The second heavy-hole miniband of a Ge/SiGe superlattice with four layers in 12 nm

At zero in-plane momentum, a heavy hole's envelope u(z) has H = −(d/dz) p (d/dz) + V, with p = (38.1/m) meV nm² for a relative mass m. These model layers repeat without end:

layer | material | d (nm) | V (meV) | m
1 | Si0.3Ge0.7 | 1 | 210 | 0.22
2 | Ge | 5 | 0 | 0.2
3 | Si0.3Ge0.7 | 2 | 210 | 0.22
4 | Si0.15Ge0.85 | 4 | 100 | 0.21

Enclose miniband 2 for all Bloch vectors, in meV.

All bounds are rounded outwards (lower ones down, upper ones up). Widths, gaps and percentages come from the printed bounds.

A free (Neumann) cut lets u jump, so it can only lower the levels. A hard (Dirichlet) one forces u = 0, and can only raise them. Neither leaves any dependence on the Bloch vector. Cutting all four interfaces leaves boxes with levels V + p(jπ/d)², from j = 0 if free and j = 1 if hard. Here p ≈ 173.2, 190.5, 173.2, 181 and pπ²/d² ≈ 1709, 75.2, 427, 112. Rounded outwards, the free levels start 0, 75, 100 and the hard ones 76, 212, 301.

Cutting through the middles of layers 1 and 3 leaves two wells.

between layers | lowest free levels ≥ | lowest hard levels ≤
1 and 3 | 28.3, 117.0, 264.6 | 47.4, 188.7
3 and 1 | 123.1 | 162.1, 346.9

Sorted, these put miniband 2 in [117.0, 162.1] and miniband 3 above 123.1, which doesn't separate them.

Each level is certified by a count. A layer's solution with end values u and w gives ⟨H − E⟩ = a(u² + w²) − 2buw, where q = √(|E − V|/p), a = pq cot qd and b = pq/sin qd (hyperbolic if E < V). Adding these forms gives an exact Schur complement, a cyclic matrix in which neighbouring interfaces couple by −b (the last by +b if u is antiperiodic). So the levels below E number Σ ⌊qd/π⌋, over layers with E > V, plus that matrix's negative pivots (Wittrick–Williams).

By Floquet theory the bottom of miniband 2 is the second antiperiodic level. At E = 120.5, with p and q unrounded in the later columns:

layer | E − V | q | qd | a | b
1 | −89.5 | 0.7189 | 0.719 | 202.04 | 159.12
2 | 120.5 | 0.7953 | 3.977 | 137.17 | −204.38
3 | −89.5 | 0.7189 | 1.438 | 139.38 | 62.66
4 | 20.5 | 0.3361 | 1.345 | 14.04 | 62.58

From the interface before layer 1, the diagonal is 216.08, 339.21, 276.55, 153.42 and the corner entry 62.58. These rounded entries have pivots 216, 222, 88.4, 0.86, of the same signs as the exact ones, so the count is 1 + 0 = 1 and the bottom is above 120.5.

The top of miniband 2 is the second periodic level. At E = 133.2:

layer | E − V | q | qd | a | b
1 | −76.8 | 0.6659 | 0.666 | 198.056 | 161.014
2 | 133.2 | 0.8362 | 4.181 | 93.642 | −184.779
3 | −76.8 | 0.6659 | 1.332 | 132.605 | 65.450
4 | 33.2 | 0.4278 | 1.711 | −10.961 | 78.381

From the interface before layer 1, the diagonal is 187.095, 291.698, 226.247, 121.644 and the corner entry −78.381. These rounded entries have pivots 187, 153, 3.3, −18.5, of the same signs as the exact ones, so the count is 1 + 1 = 2 and the top is below 133.2.

Bisecting on the same count gives the levels for each choice of cut:

cut at | bottom ≥ | top ≤ | excess over the last row's width | time
every interface | 75 | 212 | 990% | –
every barrier | 117.0 | 162.1 | 259% | 0.3 s
middle of layer 1 only | 120.3 | 147.0 | 112% | 63 ms on average
middle of layer 2 only | 37 | 140 | 719% | –
middle of layer 3 only | 120.2 | 134.0 | 9.8% | –
middle of layer 4 only | 119.9 | 138.2 | 46% | –
no cut | 120.55 | 133.12 | – | 37 ms

The free cut in layer 3 loses about 0.35 at the bottom. Adding γu² just after it and subtracting γu² just before it changes nothing in the uncut crystal, but makes the bound 120.46 at γ = −8.9, 120.55 at γ = −18 and 120.13 at γ = −36 meV nm. These γ are chosen from the uncut crystal's edge state, as about half, once and twice its p(du/dz)/u ≈ −17.8 there.

With no cut, the bottom is also at most 120.56 and the top at least 133.11, so the width lies in [12.55, 12.57]. Miniband 1 ends in [37.30, 37.31], so the gap below lies in [83.24, 83.26]. Miniband 3 starts in [147.22, 147.23], so the gap above lies in [14.10, 14.12].